Certified correlations of a spin-(½, 1, 1, 1) Heisenberg strip with four sites and two triangles per cell

Each cell n ∈ ℤ has spins aₙ, bₙ, cₙ and dₙ of lengths ½, 1, 1 and 1 (ħ = 1), and

H = Σₙ [aₙ·bₙ + aₙ·cₙ + aₙ·aₙ₊₁ + bₙ·cₙ + bₙ·dₙ + cₙ·dₙ].

Bound the mean of O = bₙ·dₙ, averaged over n, in every ground state, and then other correlations.

Bounds, including those on probabilities, are rounded outwards (lower ones down, upper ones up). Widths and probabilities come from the printed bounds.

The spectrum of O runs from −2 to 1. A matrix-product state of bond dimension χ = 48 has energy at most U = −3.7396 per cell. A ground state of H is a trial state for H + tΣₙO, so if that operator's energy is at least L(t), then t⟨O⟩ ≥ L(t) − U.

For t = 0.5, that operator is the sum of the translates of

K = a₁·b₁ + a₁·c₁ + a₁·a₂ + b₁·c₁ + 1.5 b₁·d₁ + c₁·d₁.

The lowest sectors of K begin at −4.540 for total spin 0, −4.561 for 1 and −2.742 for 2. So ⟨O⟩ ≥ (−4.561 + 3.7396)/0.5 ≥ −1.643.

For t = −0.5, take

K = a₁·b₁ + a₁·c₁ + a₁·a₂ + b₁·c₁ + 0.5 b₁·d₁ + c₁·d₁.

The lowest sectors of K begin at −3.621 for total spin 0, −3.525 for 1 and −2.340 for 2. So ⟨O⟩ ≤ (−3.621 + 3.7396)/(−0.5) ≤ −0.237.

Averaged over translations, any state's density matrix on the consecutive sites a₁, b₁, c₁, d₁, a₂, b₂, c₂, d₂ (written a₁…d₂) has equal marginals on its first and last four spins. Minimizing the energy over all such matrices, at round values of t picked with hindsight from the optimization below, gives:

t | L(t) | ⟨O⟩
−1 | −3.880 | ≤ 0.141
−0.5 | −3.551 | ≤ −0.377
−0.2 | −3.7643 | ≤ 0.124
0.2 | −4.1449 | ≥ −2.027
0.5 | −4.549 | ≥ −1.619
1 | −5.475 | ≥ −1.736

With t optimized for each side, and shown rounded, the interval closes as follows. Each row rests on separate certificates, which are not printed. Widths are fractions of the operator's spectral range.

best cluster tried of each length, by L(0) | L(0) | best t (lower, upper) | ⟨O⟩ | width | time
a₁…a₂ | −4.031 | 0.47, −0.579 | −1.632 to −0.290 | 45% | 0.1 s
d₁…a₃ | −3.951 | 0.381, −0.474 | −1.599 to −0.354 | 42% | 0.3 s
a₁…c₂ | −3.951 | 0.3866, −0.477 | −1.585 to −0.375 | 40% | 0.7 s
a₁…d₂ | −3.951 | 0.3875, −0.476 | −1.585 to −0.381 | 40% | 2 s

Without any U, a₁…d₂ allows −2 to 1; with U = −2.37499 (χ = 1), −2 to 1; with U = −3.219 (χ = 2), −2 to 0.569; with U = −3.566 (χ = 4), −1.907 to −0.036.

The same method bounds other means. The last two columns, from the density matrix that gives L(0) and from the trial state, are uncertified.

operator | spectral range | proved on a₁…d₂ | width | at L(0) | trial state
aₙ·bₙ | 1.5 | −0.754 to 0.209 | 64% | −0.218 | −0.298
aₙ·aₙ₊₁ | 1 | −0.75 to −0.239 | 51% | −0.605 | −0.318
bₙ·cₙ | 3 | −1.176 to 0.677 | 62% | −1.000 | −1.000
bₙ·dₙ | 3 | −1.585 to −0.381 | 40% | −0.954 | −0.912
(bₙ·cₙ)² | 3 | 1 to 1.527 | 18% | 1.000 | 1.000
(cₙ·dₙ)² | 3 | 1 to 2.794 | 60% | 1.091 | 1.175
dₙ·aₙ₊₁ | 1.5 | −0.675 to 0.011 | 46% | −0.361 | −0.295
cₙ·aₙ₊₁ | 1.5 | −0.343 to 0.452 | 53% | 0.153 | 0.125
dₙ·bₙ₊₁ | 3 | −0.821 to 0.869 | 56% | 0.168 | 0.156

These averages over n have consequences. The spins aₙ and bₙ add up to ½ with mean probability 19.4 to 83.6%. The signs of ⟨aₙ·bₙ⟩, ⟨bₙ·cₙ⟩, ⟨dₙ·aₙ₊₁⟩, ⟨cₙ·aₙ₊₁⟩ and ⟨dₙ·bₙ₊₁⟩ stay open.